Cutting an 11-site piece of the triangular lattice into fragments: lower bounds in the extended Hubbard model

The sites, with one orbital each, lie on a triangular grid:

 1   2   3
   4   5   6   7
     8   9  10
          11

The 20 nearest-neighbour bonds are 1–2–3, 4–5–6–7, 8–9–10–11, 1–4, 2–4, 2–5, 3–5, 3–6, 4–8, 5–8, 5–9, 6–9, 6–10, 7–10 and 9–11. The Hamiltonian is H = −t Σ hᵢⱼ + U Σ nᵢ↑nᵢ↓ + V Σ (nᵢ − 1)(nⱼ − 1), where hᵢⱼ = Σσ (c†ᵢσ cⱼσ + h.c.) hops along a bond. Here t = 1, U = 8 and V = 3 on the bonds, so energies are in units of t.

We bound E₀, the lowest energy of this finite lattice model with 11 electrons, using interacting pieces of at most four sites.

Bounds are rounded outwards (lower ones down, upper ones up, after a tiny safety margin that can shift even round values). Gaps and percentages come from the printed numbers.

From above, the best determinant found gives −5.159 and a Lanczos vector of spin 1/2 over 213,444 determinants gives E₀ ≤ −6.732, with a hopping energy of −12.5. For a lower bound, put xᵢ = nᵢ − 1 and qᵢ = xᵢ²/2. Since Σxᵢ = 0, the on-site terms equal 8Σqᵢ, and any multiple μΣxᵢ can be subtracted. If H is cut into pieces, E₀ is at least the sum of their lowest eigenvalues, each taken over all electron numbers N and spins S (Anderson's bound).

Start with the bonds. Each term is shared equally among those of the 20 pieces that contain it. Here μ = 0. Like pieces share a row.

piece | how many | N, S | energy ≥
−h₁₂ + 4q₁ + 2q₂ + 3x₁x₂ | 4 | 2, 0 | −2.0001
−h₂₃ + 2q₂ + (8/3)q₃ + 3x₂x₃ | 2 | 2, 0 | −2.3610
−h₂₄ + 2(q₂ + q₄) + 3x₂x₄ | 1 | 2, 0 | −2.5616
−h₂₅ + 2q₂ + (4/3)q₅ + 3x₂x₅ | 2 | 2, 0 | −2.7749
−h₃₅ + (8/3)q₃ + (4/3)q₅ + 3x₃x₅ | 2 | 2, 0 | −2.5616
−h₃₆ + (8/3)q₃ + 1.6q₆ + 3x₃x₆ | 2 | 2, 0 | −2.4798
−h₅₆ + (4/3)q₅ + 1.6q₆ + 3x₅x₆ | 2 | 2, 0 | −2.9086
−h₆₇ + 1.6q₆ + 4q₇ + 3x₆x₇ | 2 | 2, 0 | −2.1025
−h₆₉ + 1.6(q₆ + q₉) + 3x₆x₉ | 1 | 2, 0 | −2.8190
−h₆,₁₀ + 1.6q₆ + 2q₁₀ + 3x₆x₁₀ | 2 | 2, 0 | −2.6881

So E₀ ≥ −4×2.0001 − 2×2.3610 − 2.5616 − 2×2.7749 − 2×2.5616 − 2×2.4798 − 2×2.9086 − 2×2.1025 − 2.8190 − 2×2.6881 = −49.1340. The pieces' ground states disagree: ⟨q₂⟩ is 0.250 in {1, 2} but 0.329 in {2, 5} (the symmetry-averaged trial state has 0.113). Moving a little of a term to the piece where it contributes the higher energy raises the sum.

The next table tunes the shares, then adds a free-electron piece that spans the whole graph (its minimum is −Σ|one-electron levels|), and then lets overlapping pieces trade terms Sᵢ·Sⱼ, xᵢxⱼ and longer hops that cancel in the sum. Each entry has its own tuned μ.

pieces | how many | sites in each | equal | tuned | free piece | trades | gap/hopping energy | seconds
bonds | 20 | 2 | −49.14 | −48.80 | −31.66 | −31.66 | 199% | 0.7
connected triples | 42 | 3 | −24.51 | −15.42 | −13.44 | −13.36 | 53% | 6.6
triangles | 10 | 3 | −17.87 | −16.28 | −13.44 | −13.44 | 54% | 0.8
connected sets of four | 81 | 4 | −23.66 | −10.65 | −10.65 | −10.40 | 29% | 65
fused triangles (joined in pairs where they share a bond) | 10 | 4 | −14.69 | −10.66 | −10.66 | −10.45 | 30% | 1.8

For the connected sets of four, the three steps remove 77%, 0% and 1% of the equal shares' gap.

Here is a whole certificate on the fused triangles, with the shares from the column “tuned” rounded. Here μ = 0.7. One piece is left with no terms. Copies are images under the symmetry (2↔4, 3↔8, 6↔9, 7↔11). A piece's slack is its mean in the symmetry-averaged trial state less its bound.

piece | copies | N, S | energy ≥ | slack
−(h₁₂ + h₁₄) − 0.8h₂₄ − 0.35(h₂₅ + h₄₅) + 8q₁ + 4.4(q₂ + q₄) − 0.2q₅ − 0.7x₁ − 0.65(x₂ + x₄) − 0.1x₅ + 3(x₁x₂ + x₁x₄) + 2.2x₂x₄ + x₂x₅ + x₄x₅ | 1 | 5, 1/2 | −1.786 | 0.648
−0.1(h₂₃ + h₂₄) − 0.05(h₂₅ + h₃₅ + h₄₅) + 1.3q₂ + 0.1q₃ + 0.2q₄ + 0.45q₅ + 0.05(x₂ + x₄ + x₅) + 0.25(x₂x₃ + x₄x₅) + 0.4x₂x₄ + 0.75x₂x₅ + 0.1x₃x₅ | 2 | 3, 1/2 | −0.196 | 0.148
−0.9h₂₃ − 0.55(h₂₅ + h₅₆) − 0.7h₃₅ − 0.8h₃₆ + 2.1q₂ + 7.9q₃ + 1.55q₅ + 1.2q₆ − 0.15(x₂ + x₆) − 0.6x₃ − 0.25x₅ + 2.75x₂x₃ + x₂x₅ + 2.7x₃x₅ + 2.55x₃x₆ + 0.25x₅x₆ | 2 | 4, 0 | −2.030 | 0.691
−0.25(h₃₅ + h₅₆) − 0.2(h₃₆ + h₅₉ + h₆₉) + 2.1q₅ + 2.75q₆ + 0.7q₉ − 0.1(x₃ + x₅) − 0.15x₆ + 0.2x₃x₅ + 0.45x₃x₆ + 1.9x₅x₆ + 0.85x₅x₉ + 0.95x₆x₉ | 2 | 5, 1/2 | −0.569 | 0.433
−(h₆₇ + h₇,₁₀) − 0.3(h₆₉ + h₉,₁₀) − 0.7h₆,₁₀ + 3.45q₆ + 8q₇ − 0.1q₉ + 4q₁₀ − 0.4x₆ − 0.7x₇ − 0.35x₁₀ + 3(x₆x₇ + x₇x₁₀) + 0.55x₆x₉ + 2.3x₆x₁₀ + 0.7x₉x₁₀ | 2 | 3, 1/2 | −1.756 | 0.482

So E₀ ≥ −1.786 − 2×0.196 − 2×2.030 − 2×0.569 − 2×1.756 = −10.888. The slacks of all copies add up to 4.156, which is this certificate's gap, and 33% of that lies in the piece on {2, 3, 5, 6} and its image. The best entry in the table of all the cuts gives −10.40 ≤ E₀ ≤ −6.732.